Γ₈⊗(e + t₂) Jahn–Teller model with anharmonicity: which of two sectors lies lower

An electronic quartet is coupled to five degenerate vibrations aᵢ through Hermitian 4×4 matrices with ΓᵢΓₖ + ΓₖΓᵢ = 2δᵢₖ. Their number of quanta, N = Σaᵢ†aᵢ, has no cut-off, and in units of one quantum
H = N + 0.02N(N − 1) + 0.8ΣᵢΓᵢ(aᵢ + aᵢ†).
E₁ is the lowest energy among the states that H connects to a state with no quanta, and E₂ the same for a state of one quantum that ΣΓᵢaᵢ annihilates. Enclose E₂ − E₁.

Bounds are rounded outwards (lower ones down, upper ones up), and pivots are rounded down. Gaps come from the printed numbers.

First sector. With A = ΣΓᵢaᵢ, anticommutation gives AA† + A†A = 2N + 5. So repeated A† generates a chain from N = 0, along which A†A takes the values 0, 5, 2, 7, 4, …. In this chain d(n) = ⟨n|H|n⟩ and β(n) = ⟨n−1|H|n⟩², counting sites from 0.
d(2j) = 2j + 0.02(2j)(2j−1) = 0.08j² + 1.96j, β(2j) = 0.64(2j).
d(2j+1) = (2j+1) + 0.02(2j+1)(2j) = 0.08j² + 2.04j + 1, β(2j+1) = 0.64(2j+5).
Thus d = 0, 1, 2.04, 3.12, 4.24, 5.4, 6.6, 7.84, … and β = 0, 3.2, 1.28, 4.48, 2.56, 5.76, 3.84, 7.04, ….

Second sector. The other chain is built likewise from N = 1, along which A†A takes the values 0, 7, 2, 9, 4, ….
d(2j) = (2j+1) + 0.02(2j+1)(2j) = 0.08j² + 2.04j + 1, β(2j) = 0.64(2j).
d(2j+1) = (2j+2) + 0.02(2j+2)(2j+1) = 0.08j² + 2.12j + 2.04, β(2j+1) = 0.64(2j+7).
Thus d = 1, 2.04, 3.12, 4.24, 5.4, 6.6, 7.84, 9.12, … and β = 0, 4.48, 1.28, 5.76, 2.56, 7.04, 3.84, 8.32, ….

In the first sector, ψ = (20, −17, 7, −3) has Σψ² = 747 and Σdψ² = 289 + 99.96 + 28.08 = 417.04, and the links subtract 2(340√3.2 + 119√1.28 + 21√4.48) ≥ 1574.58, so ⟨H⟩ ≤ (417.04 − 1574.58)/747 ≤ −1.549. For any weight q > 0, a link can lower the energy by at most qψ(n)² + (β/q)ψ(n−1)², by a completed square. So H ≥ diag R, with R(n) = d(n) − q(n) − β(n+1)/q(n+1) and q(0) = 0. In the second sector, q(2j) = 2j and q(2j+1) = 0.4(2j+7) give
R(2j) = 0.08j² + 2.04j + 1 − 2j − 1.6 = 0.08j² + 0.04j − 0.6,
R(2j+1) = 0.08j² + 2.12j + 2.04 − 0.4(2j+7) − 0.64 = 0.08j² + 1.32j − 1.4.
Beyond site 3, R(n) ≥ R(4) = −0.2 ≥ x = −0.855, so there the pivots of H − x, eliminated inwards by p(n) = d(n) − x − β(n+1)/p(n+1), are at least q(n). From q(4) = 4, rounding down:
p(3): 5.095 − 2.56/4 → 4.455
p(2): 3.975 − 5.76/4.455 → 2.682
p(1): 2.895 − 1.28/2.682 → 2.417
p(0): 1.855 − 4.48/2.417 → 0.001
All are positive, so E₂ ≥ −0.855 > −1.549 ≥ E₁.

Conversely, for E₂, ψ = (50, −44, 17, −8) has Σψ² = 4789 and Σdψ² = 2500 + 3949.44 + 901.68 + 271.36 = 7622.48, and the links subtract 2(2200√4.48 + 748√1.28 + 136√5.76) ≥ 11658.3, so ⟨H⟩ ≤ (7622.48 − 11658.3)/4789 ≤ −0.842. For E₁, q(2j) = 2j and q(2j+1) = 0.5(2j+5) give
R(2j) = 0.08j² + 1.96j − 2j − 1.28 = 0.08j² − 0.04j − 1.28,
R(2j+1) = 0.08j² + 2.04j + 1 − 0.5(2j+5) − 0.64 = 0.08j² + 1.04j − 2.14.
Beyond site 3, R(n) ≥ R(4) = −1.04 ≥ x = −1.563, and from q(4) = 4:
p(3): 4.683 − 2.56/4 → 4.043
p(2): 3.603 − 4.48/4.043 → 2.494
p(1): 2.563 − 1.28/2.494 → 2.049
p(0): 1.563 − 3.2/2.049 → 0.001
Hence 0.694 ≤ E₂ − E₁ ≤ −0.842 + 1.563 = 0.721.

With more digits, and the two gaps' sum relative to the splitting of about 0.708:
last site kept | E₁ | E₂ | both gaps/splitting | decided | time
1 | [−1.62, −1.35] | [−0.93, −0.65] | 0.78 | yes | 6 ms
2 | [−1.577, −1.497] | [−0.879, −0.790] | 0.24 | yes | 7 ms
3 | [−1.562, −1.550] | [−0.854, −0.843] | 0.032 | yes | 8 ms
4 | [−1.5605, −1.5579] | [−0.8522, −0.8495] | 0.0075 | yes | 7 ms
6 | [−1.559505, −1.559478] | [−0.851010, −0.850984] | 7.5e-5 | yes | 7 ms
So 0.708468 ≤ E₂ − E₁ ≤ 0.708521 from the last row, against 1 without the coupling. The last row's upper states have ⟨N⟩ ≈ 0.615, against ⟨N⟩ ≈ 1.60 (uncertified).

With the couplings scaled by λ:
λ | E₂ − E₁
0.25 | [0.948, 0.949]
0.5 | [0.865, 0.866]
0.75 | [0.784, 0.785]
1 | [0.708, 0.709]
1.25 | [0.637, 0.638]
1.5 | [0.570, 0.571]
2 | [0.455, 0.456]